27 particles with the Riesz repulsion 1/r⁶ in a periodic 3D cell

27 identical classical particles lie in a periodic cell of volume 27, which is a right prism over a 60° rhombus, with c/a = √(8/3). They and their images interact by v(r) = 1/r⁶. Enclose e₀, the least value of the energy per particle e.

Bounds are rounded outwards (lower ones down, upper ones up). Gaps come from the printed bounds.

The edges are 2.673, 2.673, 4.364, and the wave exp(2πik·x) with indices (n₁ n₂ n₃) has k² = q/171.439, where q = 32n₁² + 32n₂² + 9n₃² − 32n₁n₂. Take Ewald's split v = s + w with s = ∫ exp(−τr²) τ² dτ/Γ(3) over τ > π, and let a hat denote the Fourier transform. Then e = b + ½ Σ s(r) + ½ Σ m ŵ(k). The first sum is over a particle's partners and images, averaged over particles, and the second over k ≠ 0, with m = |Σ exp(2πik·x)|²/729. The constant is b = [ŵ(0) − w(0)]/2 = 2.584. Both sums are nonnegative, so e₀ ≥ 2.58.

A Bravais lattice fits if its reciprocal basis has integer indices with determinant ±27. The best found are:
basis | q | first three r (partners) | ½ Σ s | ½ Σ m ŵ | e, at most
(1 0 4) (2 2 −3) (2 −1 0) | 176, 209, 224 | 1.027 (2), 1.06 (2), 1.144 (2) | 0.83 | 0.31 | 3.73
(1 0 4) (1 −1 −3) (2 3 2) | 176, 177, 260 | 0.968 (2), 1.101 (2), 1.137 (2) | 0.959 | 0.336 | 3.88
(1 −1 −3) (1 2 −3) (2 2 3) | 177, 177, 209 | 1.014 (2), 1.018 (2), 1.118 (2) | 0.963 | 0.344 | 3.90
(1 2 3) (1 −1 3) (2 1 −3) | 177, 177, 177 | 1.014 (6), 1.317 (6), 1.455 (2) | 1.09 | 0.37 | 4.05
The best of 304 numerical descents is lower by 0.00027 (before rounding). A particle's nearest partners average 2 at 1.02–1.04, 2 at 1.05–1.07, 6.74 at 1.10–1.22, 0.15 at 1.23, 0.15 at 1.25 and 1.56 at 1.26–1.32, and its verified energy gives e₀ ≤ 3.73.

Following Delsarte and Yudin, move a function g(x) = Σ g_k cos(2πk·x)/27 from the first sum to the second. Both stay nonnegative if g lies below s summed over images and g_k ≥ −ŵ(k), and the bound rises by [g₀ − g(0)]/2. Linear programs find g, and Taylor bounds on boxes prove the inequality. Gaps are relative to the 1.15 between b and the upper bound. Unused waves have g_k = 0, so their ½ Σ m ŵ is dropped, which is listed for the best trial on the same scale. The relaxed (dual) optimum can give an unused wave an impossible m ≤ −0.002, and the first with k² < 5.5 is named.
q up to | waves | lower bound | gap | dropped | violated | seconds
41 | 22 | 2.67 | 92% | 27% | m(1 1 2) = −0.28 | 0.3
113 | 66 | 3.17 | 49% | 27% | m(2 2 0) = −0.075 | 0.5
209 | 146 | 3.36 | 32% | 12% | m(3 2 2) = −0.034 | 0.5
416 | 402 | 3.58 | 13% | under 0.1% | m(2 1 6) = −0.21 | 2.1
617 | 784 | 3.60 | 11% | under 0.1% | m(0 0 9) = −0.13 | 12
836 | 1236 | 3.60 | 11% | under 0.1% | m(3 3 8) = −0.028 | 15
So 3.60 ≤ e₀ ≤ 3.73.

Some waves of the best certificate, with m averaged over those related by symmetry (uncertified; 0 means zero within the solvers' tolerance):
indices | number | q | k | ŵ | ŵ + g_k | m, relaxed | m, trial
(0 0 1) | 2 | 9 | 0.229 | 7.26 | 9.98 | 0 | 0
(1 1 0) | 6 | 32 | 0.432 | 3.59 | 5.22 | 0 | 7×10⁻⁵
(0 0 2) | 2 | 36 | 0.458 | 3.21 | 4.63 | 0 | 0
(2 1 1) | 12 | 105 | 0.783 | 0.572 | 0.548 | 0 | 0.0002
(1 1 3) | 12 | 113 | 0.812 | 0.474 | 0.457 | 0 | 1×10⁻⁵
(2 2 0) | 6 | 128 | 0.864 | 0.336 | 0.228 | 0 | 0.00063
(2 1 2) | 12 | 132 | 0.877 | 0.307 | 0.184 | 0 | 6×10⁻¹⁰
(2 2 1) | 12 | 137 | 0.894 | 0.274 | 0.162 | 0 | 0
(0 0 4) | 2 | 144 | 0.916 | 0.234 | 0.182 | 0 | 0
(2 2 2) | 12 | 164 | 0.978 | 0.150 | 0.041 | 0 | 6×10⁻⁹
(1 1 4) | 12 | 176 | 1.013 | 0.115 | 0 | 0.031 | 0.16
(2 1 3) | 12 | 177 | 1.016 | 0.112 | 0 | 0.11 | 0.0011
(2 2 3) | 12 | 209 | 1.104 | 0.0561 | 0 | 0.17 | 0.17
(3 2 0) | 12 | 224 | 1.143 | 0.0407 | 0 | 0.092 | 0.17
(0 0 5) | 2 | 225 | 1.146 | 0.0398 | 0 | 0.0040 | 4×10⁻¹¹
(3 2 1) | 24 | 233 | 1.166 | 0.0336 | 0 | 0.14 | 0.17
(2 1 4) | 12 | 240 | 1.183 | 0.0289 | 0 | 0.14 | 0.17
(1 1 5) | 12 | 257 | 1.224 | 0.0202 | 0 | 0.14 | 9×10⁻¹⁰
(3 2 2) | 24 | 260 | 1.231 | 0.0190 | 0 | 0.089 | 6×10⁻⁷
(2 2 4) | 12 | 272 | 1.260 | 0.0147 | 0.012 | 0 | 0
(3 2 5) | 24 | 449 | 1.618 | 0.000394 | 0.0065 | 0 | 0.078
Over all waves, and from unrounded values, the trial's ½ Σ (ŵ + g_k) m is 12% of the gap, with 5% from (3 2 5), and its pairs' s − g is the rest.

The infinite fcc crystal has e = 3.61. That lies within the enclosure, so no frustration is proved.